Proving Temple's hypothesis for ¹A₁′, ³E′ and ¹E′ in C₃¹⁶⁺ (equilateral triangle, R = 1 bohr)

Two electrons move in the continuum around fixed nuclei: C(1), C(2) and C(3) form an equilateral triangle of side R, where R = 1. In atomic units Ĥ = h₁ + h₂ + 1/r₁₂, with h = −∇²/2 − 6/r_C(1) − 6/r_C(2) − 6/r_C(3). Energies omit the nuclear repulsion, 3·36/1 = 108. The point group is D3h, with C(1) at (0.58, 0, 0), C(2) at (−0.29, 0.50, 0) and C(3) at (−0.29, −0.50, 0). In each of the sectors ¹A₁′ (totally symmetric), ³E′ (transforming like x) and ¹E′, the levels are E₀ ≤ E₁ ≤ …, with each multiplet counted once. How much repulsion must a bound on E₁ keep for Temple's inequality to bound E₀?

Bounds are rounded outwards (lower ones and ρ down, upper ones up). Gaps and widths come from the printed numbers, and the gaps are rounded up.

For a normalized ψ of K symmetrized correlated Gaussians, λ = ⟨Ĥ⟩ is an upper bound and r = (Ĥ − λ)ψ is the residual. If λ < ρ ≤ E₁, then (Ĥ − E₀)(Ĥ − ρ) ≥ 0, which gives Temple's E₀ ≥ λ − ‖r‖²/(ρ − λ). Even with half its kinetic energy, h is certified to stay above −60. So with T the electrons' kinetic energy and any s > 0, Ĥ + c ≥ (T + s)/2 for c = 120 + s/2. Dividing the product by Ĥ + c discounts the residual's short wavelengths, and gives the weighted bound E₀ ≥ λ − μ(ρ + c)/(ρ − λ) for a certified μ ≥ 2⟨r|(T + s)⁻¹|r⟩. Both norms are rounded up far enough to cover the rounding of λ.

The states of h below −8.7 are counted by the eigenvalues above 1 of its Birman–Schwinger kernel. Expanding that in 1950 Sturmians, with a bound on the rest, shows that eigenvalue number 24 is at most 0.976, so there are only 23: 5×a₁′ + 5×e′ + 3×a₂″ + 2×e″ + a₂′. Gaussian orbitals |i⟩ approximate those, and a₁′ + e″ + 3×e′ + a₂′ more, marked °, allow for correlation. Bounds on their residuals prove h ≥ Σ eᵢ|i⟩⟨i| − 8.7(1 − P), where P projects on all 33. These are the main ones used below, with their radius about the centre of charge and their e:

orbital | √⟨r²⟩ | e
1a₁′ | 0.592 | −31.022
1e′ | 0.628 | −29.723
2a₁′ | 0.586 | −18.157
2e′ | 0.78 | −16.208
3a₁′ | 1.0 | −14.023
3e′ | 1.1 | −12.555
5a₁′ | 1.3 | −9.386
6e′° | 1.1 | −6.637

Without repulsion a configuration has its bare energy, the sum of its e. A state with an electron outside P is only known to lie above −31.022 − 8.7 = −39.722, a ceiling on every bound from these orbitals. Bazley's projection restores part of the repulsion: by Cauchy–Schwarz, 1/r₁₂ is at least the operator that is (Q r₁₂ Q)⁻¹ on a set Q of configurations and 0 elsewhere, so that replacement lowers every level. A bound is set either by an eigenvalue of the matrix inside Q or by something left outside. Q starts from the lowest two configurations. Each later step adds the lowest one outside if that holds the bound down, and otherwise the one that gains most at that step. The first few give a certificate: with their bare energies D on a diagonal and a rounded matrix M ≥ Q r₁₂ Q, completing squares in D + M⁻¹ − x leaves as many negative ones as there are eigenvalues below x. That is done with the exact M⁻¹ and shown rounded, without terms under 0.0005, and rounding M and x can leave it a little below the table's row for the same configurations. The conclusions use each table's last row, and not these short certificates. Each table also shows how far below λ the two bounds on E₀ fall with that ρ, rounded up.

¹A₁′ has 6·7/2 (a₁′⊗a₁′) + 8·9/2 (e′⊗e′) + 3·4/2 (a₂″⊗a₂″) + 3·4/2 (e″⊗e″) + 2·3/2 (a₂′⊗a₂′) = 72 configurations. With K = 128 (23 s), λ = −60.497074, ‖r‖² = 8.43, s = 20, c = 130 and μ = 1.84×10⁻⁵.

added to Q | its bare energy | ρ set by | ρ | ρ − λ | Temple gap | weighted gap
nothing |  | (1e′)² | −59.446 | 1.051074 | 8.03 | 0.001236
(1a₁′)² | −31.022 − 31.022 = −62.044 | (1e′)² | −59.446 | 1.051074 | 8.03 | 0.001236
(1e′)² | −29.723 − 29.723 = −59.446 | Q's matrix | −57.128 | 3.369074 | 2.51 | 0.000398
1a₁′ 2a₁′ | −31.022 − 18.157 = −49.179 | Q's matrix | −57.049 | 3.448074 | 2.45 | 0.000390
1e′ 2e′ | −29.723 − 16.208 = −45.931 | Q's matrix | −57.017 | 3.480074 | 2.43 | 0.000386
1e′ 3e′ | −29.723 − 12.555 = −42.278 | Q's matrix | −56.995 | 3.502074 | 2.41 | 0.000384
1a₁′ 3a₁′ | −31.022 − 14.023 = −45.045 | Q's matrix | −56.973 | 3.524074 | 2.40 | 0.000382
all 72 |  | Q's matrix | −56.690 | 3.807074 | 2.22 | 0.000355

Dropping the repulsion already gives ρ > λ. For the first three, with x = −57.053:

rows of M | rows of M⁻¹, to four decimals | diagonal of D + M⁻¹ − x
0.764  −0.295  0.089 | 1.6243  0.8109  −0.0199 | −3.3667
−0.295  0.587  −0.160 | 0.8109  2.2142  0.3781 | −0.1788
0.089  −0.160  0.746 | −0.0199  0.3781  1.4240 | 9.2980

The quadratic form is about 9.298(v₃ − 0.002v₁ + 0.041v₂)² − 3.367(v₁ − 0.241v₂)² + 0.0015v₂². Outside Q nothing is below 1e′ 2e′ at −45.931, so E₁ ≥ −57.053, against the table's −57.049.

³E′ has 6·8 (a₁′⊗e′) + 8·7/2 (e′⊗e′) + 8·2 (e′⊗a₂′) + 3·3 (a₂″⊗e″) + 3·2/2 (e″⊗e″) = 104 configurations. With K = 256 (85 s), λ = −59.6594579, ‖r‖² = 4.79, s = 20, c = 130 and μ = 8.23×10⁻⁶.

added to Q | its bare energy | ρ set by | ρ | ρ − λ | Temple gap | weighted gap
nothing |  | 1e′ 2a₁′ | −47.88 | 11.7794579 | 0.407 | 0.0000574
1a₁′ 1e′ | −31.022 − 29.723 = −60.745 | 1e′ 2a₁′ | −47.88 | 11.7794579 | 0.407 | 0.0000574
1e′ 2a₁′ | −29.723 − 18.157 = −47.880 | 1a₁′ 2e′ | −47.23 | 12.4294579 | 0.386 | 0.0000549
1a₁′ 2e′ | −31.022 − 16.208 = −47.230 | Q's matrix | −46.65 | 13.0094579 | 0.369 | 0.0000528
2a₁′ 3e′ | −18.157 − 12.555 = −30.712 | Q's matrix | −46.64 | 13.0194579 | 0.368 | 0.0000527
2a₁′ 6e′° | −18.157 − 6.637 = −24.794 | Q's matrix | −46.62 | 13.0394579 | 0.368 | 0.0000527
1e′ 5a₁′ | −29.723 − 9.386 = −39.109 | Q's matrix | −46.61 | 13.0494579 | 0.368 | 0.0000526
all 104 |  | Q's matrix | −46.54 | 13.1194579 | 0.366 | 0.0000524

Dropping the repulsion already gives ρ > λ. For the first three, with x = −46.65:

rows of M | rows of M⁻¹, to four decimals | diagonal of D + M⁻¹ − x
0.993  −0.136  −0.017 | 1.0311  0.1719  0.0308 | −13.0639
−0.136  0.827  −0.063 | 0.1719  1.2442  0.0884 | 0.0142
−0.017  −0.063  0.920 | 0.0308  0.0884  1.0936 | 0.5136

The quadratic form is about −13.064(v₁ − 0.013v₂ − 0.002v₃)² + 0.514(v₃ + 0.173v₂)² + 0.0011v₂². Outside Q nothing is below 1e′ 2e′ at −45.931, so E₁ ≥ −46.65.

¹E′ has 6·8 (a₁′⊗e′) + 8·9/2 (e′⊗e′) + 8·2 (e′⊗a₂′) + 3·3 (a₂″⊗e″) + 3·4/2 (e″⊗e″) = 115 configurations. With K = 256 (79 s), λ = −58.995235, ‖r‖² = 5.00, s = 20, c = 130 and μ = 1.11×10⁻⁵.

added to Q | its bare energy | ρ set by | ρ | ρ − λ | Temple gap | weighted gap
nothing |  | (1e′)² | −59.45 | −0.454765 | no bound | no bound
1a₁′ 1e′ | −31.022 − 29.723 = −60.745 | Q's matrix | −59.01 | −0.014765 | no bound | no bound
(1e′)² | −29.723 − 29.723 = −59.446 | Q's matrix | −57.37 | 1.625235 | 3.08 | 0.000497
1e′ 2a₁′ | −29.723 − 18.157 = −47.880 | Q's matrix | −57.30 | 1.695235 | 2.95 | 0.000477
1a₁′ 2e′ | −31.022 − 16.208 = −47.230 | Q's matrix | −57.28 | 1.715235 | 2.92 | 0.000471
1e′ 3e′ | −29.723 − 12.555 = −42.278 | Q's matrix | −57.26 | 1.735235 | 2.89 | 0.000466
1e′ 3a₁′ | −29.723 − 14.023 = −43.746 | Q's matrix | −57.24 | 1.755235 | 2.85 | 0.000461
all 115 |  | Q's matrix | −56.96 | 2.035235 | 2.46 | 0.000399

In this order it takes two configurations to lift ρ above λ. For the first three, with x = −57.307:

rows of M | rows of M⁻¹, to four decimals | diagonal of D + M⁻¹ − x
0.577  −0.299  −0.024 | 2.1763  0.8393  0.1987 | −1.2617
−0.299  0.803  −0.117 | 0.8393  1.5977  0.2735 | −0.5413
−0.024  −0.117  0.757 | 0.1987  0.2735  1.3696 | 10.7966

The quadratic form is about 10.797(v₃ + 0.018v₁ + 0.025v₂)² − 1.265(v₁ − 0.659v₂)² + 0.0018v₂². Outside Q nothing is below 1a₁′ 2e′ at −47.230, so E₁ ≥ −57.307, against the table's −57.30.

Below, E₀ is enclosed by λ and the smallest gap. Separate Ritz calculations bound E₁ from above. The width of E₀'s enclosure is given relative to the ionization energy (the ion's ground energy, from a separate trial function, less this level's upper bound: −31.015 + 60.497 = 29.482 for ¹A₁′, −31.015 + 59.659 = 28.644 for ³E′, −31.015 + 58.995 = 27.980 for ¹E′).

sector | leading configurations of E₀ → E₁ (uncertified) | E₀ | width | E₁ | E₁ − E₀
¹A₁′ | (1a₁′)² (91%) → (1e′)² (90%) | [−60.497429, −60.497074] | 0.0012% | [−56.69, −56.280] | [3.807, 4.218]
³E′ | 1a₁′ 1e′ (over 99%) → 1e′ 2a₁′ (93%) | [−59.6595103, −59.6594579] | 0.00018% | [−46.54, −46.479] | [13.119, 13.181]
¹E′ | 1a₁′ 1e′ (60%) → (1e′)² (60%) | [−58.995634, −58.995235] | 0.0014% | [−56.96, −56.543] | [2.035, 2.453]

The second Ritz value of ψ's Gaussians, −46.425 in ³E′, is above E₁ and would be a false ρ. The lowest triplet is ³E′, as the same methods give ³A₂′ ≥ −58.417, ³A₁′ ≥ −47.788, ³A₂″ ≥ −47.073 and at least −45.775 in every other sector.